Making a bootstrap see the offset charge of a circuit of four Josephson junctions on three islands

Superconducting islands 1, 2 and 3 and the ground, 0, are joined by the junctions 1–0 (area 0.5), 2–0 (area 2), 2–3 (area 2, two pairs at a time) and 3–0 (area 0.5). A junction of the default area, 1, has capacitance C and Josephson energy 0.5, in units of e²/2C. A further capacitance C joins each of 1–2 and 2–3. H = 4(n − g)ᵀc⁻¹(n − g) + V, where c is the capacitance matrix in units of C, nⱼ = −i ∂/∂φⱼ counts Cooper pairs, with no cut-off, the offset charges are g = (0.3, 0.5, 0), and
  V = −0.25 cos φ₁ − cos φ₂ − 0.25 cos φ₃ − cos(2φ₂ − 2φ₃).
Bound the ground energy E₀.

Bounds, including those on the charging energy, ε and the shift, are rounded outwards (lower ones down, upper ones up). Gaps and percentages come from the printed numbers.

Here c = [1.5, −1, 0; −1, 6, −3; 0, −3, 3.5], so the charging energy at g = 0 is (96n₁² + 56n₁n₂ + 48n₁n₃ + 42n₂² + 72n₂n₃ + 64n₃²)/29. With the offsets it is (4800n₁² + 2800n₁n₂ + 2400n₁n₃ + 2100n₂² + 3600n₂n₃ + 3200n₃² − 4280n₁ − 2940n₂ − 2520n₃ + 1377)/1450. With uⱼ = exp(iφⱼ), n − g has the same commutators as n, so squares alone can't prove more than the ground energy at g = 0. But charges are integers, which makes each of these products P nonnegative:
  n₁(n₁ − 1), n₂(n₂ − 1), n₃(n₃ − 1), (n₁ + n₂)(n₁ + n₂ − 1), (n₁ + n₃)(n₁ + n₃ − 1), (n₂ + n₃)(n₂ + n₃ − 1), (n₁ − n₃)(n₁ − n₃ − 1), (n₁ − n₂)(n₁ − n₂ + 1), (n₂ − n₃)(n₂ − n₃ − 1), (n₁ + n₂ + n₃)(n₁ + n₂ + n₃ − 1)

Subtracting
  1.4n₁(n₁ − 1) + 0.2(n₂ + n₃)(n₂ + n₃ − 1)
leaves the charging energy (2770n₁² + 2800n₁n₂ + 2400n₁n₃ + 1810n₂² + 3020n₂n₃ + 2910n₃² − 2250n₁ − 2650n₂ − 2230n₃ + 1377)/1450, which is at least 0.2765 for all real n. Its offset can only raise the energy, so E₀ ≥ 0.2765 + min ε, where ε is the local energy of any exp F under (277n₁² + 280n₁n₂ + 240n₁n₃ + 181n₂² + 302n₂n₃ + 291n₃²)/145 + V. Take
  F = 0.1 cos φ₁ + 0.45 cos φ₂ + 0.1 cos φ₃ + 0.18 cos(2φ₂ − 2φ₃)
  ∂₁F = −0.1 sin φ₁
  ∂₂F = −0.45 sin φ₂ − 0.36 sin(2φ₂ − 2φ₃)
  ∂₃F = −0.1 sin φ₃ + 0.36 sin(2φ₂ − 2φ₃)
  ε = (−128729 − 34200 cos φ₁ − 254200 cos φ₂ − 28600 cos φ₃ + 5540 cos 2φ₁ + 25200 cos(φ₁ + φ₂) + 4800 cos(φ₁ + φ₃) − 4800 cos(φ₁ − φ₃) − 25200 cos(φ₁ − φ₂) + 73305 cos 2φ₂ + 27180 cos(φ₂ + φ₃) − 27180 cos(φ₂ − φ₃) + 5820 cos 2φ₃ − 20160 cos(2φ₂ − φ₃) − 19440 cos(φ₂ − 2φ₃) − 90400 cos(2φ₂ − 2φ₃) + 2880 cos(φ₁ + 2φ₂ − 2φ₃) − 2880 cos(φ₁ − 2φ₂ + 2φ₃) + 19440 cos(3φ₂ − 2φ₃) + 20160 cos(2φ₂ − 3φ₃) + 44064 cos(4φ₂ − 4φ₃))/580000
A sum of squares proves ε ≥ −0.85, so E₀ ≥ −0.5735. On the charge states (0, −1, 2), (0, 0, 0), (0, 0, 1), (0, 1, −1), (0, 1, 0), (0, 2, 0),
  H = [6977/1450, 0, 0, 0, −0.5, 0; 0, 1377/1450, −0.125, 0, −0.5, 0; 0, −0.125, 2057/1450, 0, 0, 0; 0, 0, 0, 2657/1450, −0.125, 0; −0.5, −0.5, 0, −0.125, 537/1450, −0.5; 0, 0, 0, 0, −0.5, 3897/1450],
and the vector (0.1, 0.51, 0.04, 0.07, 1, 0.18) gives E₀ ≤ −0.03.

Level L imposes ⟨O†O⟩ ≥ 0 on products of up to L of V's exponentials, or up to L − 1 and one charge, and ⟨O†PO⟩ ≥ 0 on products of up to L − 1. The duals are checked exactly. The gap is the distance to the best upper bound, relative to the shift E₀(g) − E₀(0) ≈ 0.284.

L | free moments | lower bound without P | with P | gap | seconds
1 | 41 | −0.74 | −0.51 | 1.3 | 0.07
2 | 437 | −0.4450 | −0.1632 | 0.057 | 17

A trial state with all |nⱼ| ≤ 9 gives E₀ ≤ −0.147. At g = 0, the last bound without P and a similar trial state put E₀(0) in [−0.4450, −0.4314], so the shift lies in [0.2682, 0.2980]. At level 2 the heaviest term with P is about 1.3 O†PO, with P = n₁(n₁ − 1) and O ≈ 1 − 0.1u₂ + 0.2u₂⁻¹, rounded to tenths and without any smaller terms.

kept at level 2 (selected cases) | lower bound | part of the full gain
no P | −0.4450 | 0%
only ⟨P⟩ ≥ 0 | −0.2124 | 82.5%
only single islands' P | −0.1898 | 90.6%
only P = n₁(n₁ − 1) | −0.2093 | 83.6%
only P = n₂(n₂ − 1) | −0.4152 | 10.6%
only P = n₃(n₃ − 1) | −0.4450 | 0%
only P = (n₁ + n₂)(n₁ + n₂ − 1) | −0.4368 | 2.9%
only P = (n₁ + n₃)(n₁ + n₃ − 1) | −0.3945 | 17.9%
only P = (n₂ + n₃)(n₂ + n₃ − 1) | −0.3748 | 24.9%
only P = (n₁ + n₂ + n₃)(n₁ + n₂ + n₃ − 1) | −0.4262 | 6.7%
everything | −0.1632 | 100%

The last optimum without P has ⟨n⟩ = g, and its least ⟨P⟩ is ⟨n₁(n₁ − 1)⟩ = −0.21, which no integer charge allows.

As the first offset varies:

g₁ | E₀, from level 2 and a trial state
0 | [−0.365, −0.353]
0.1 | [−0.343, −0.331]
0.2 | [−0.277, −0.263]
0.4 | [−0.004, 0.016]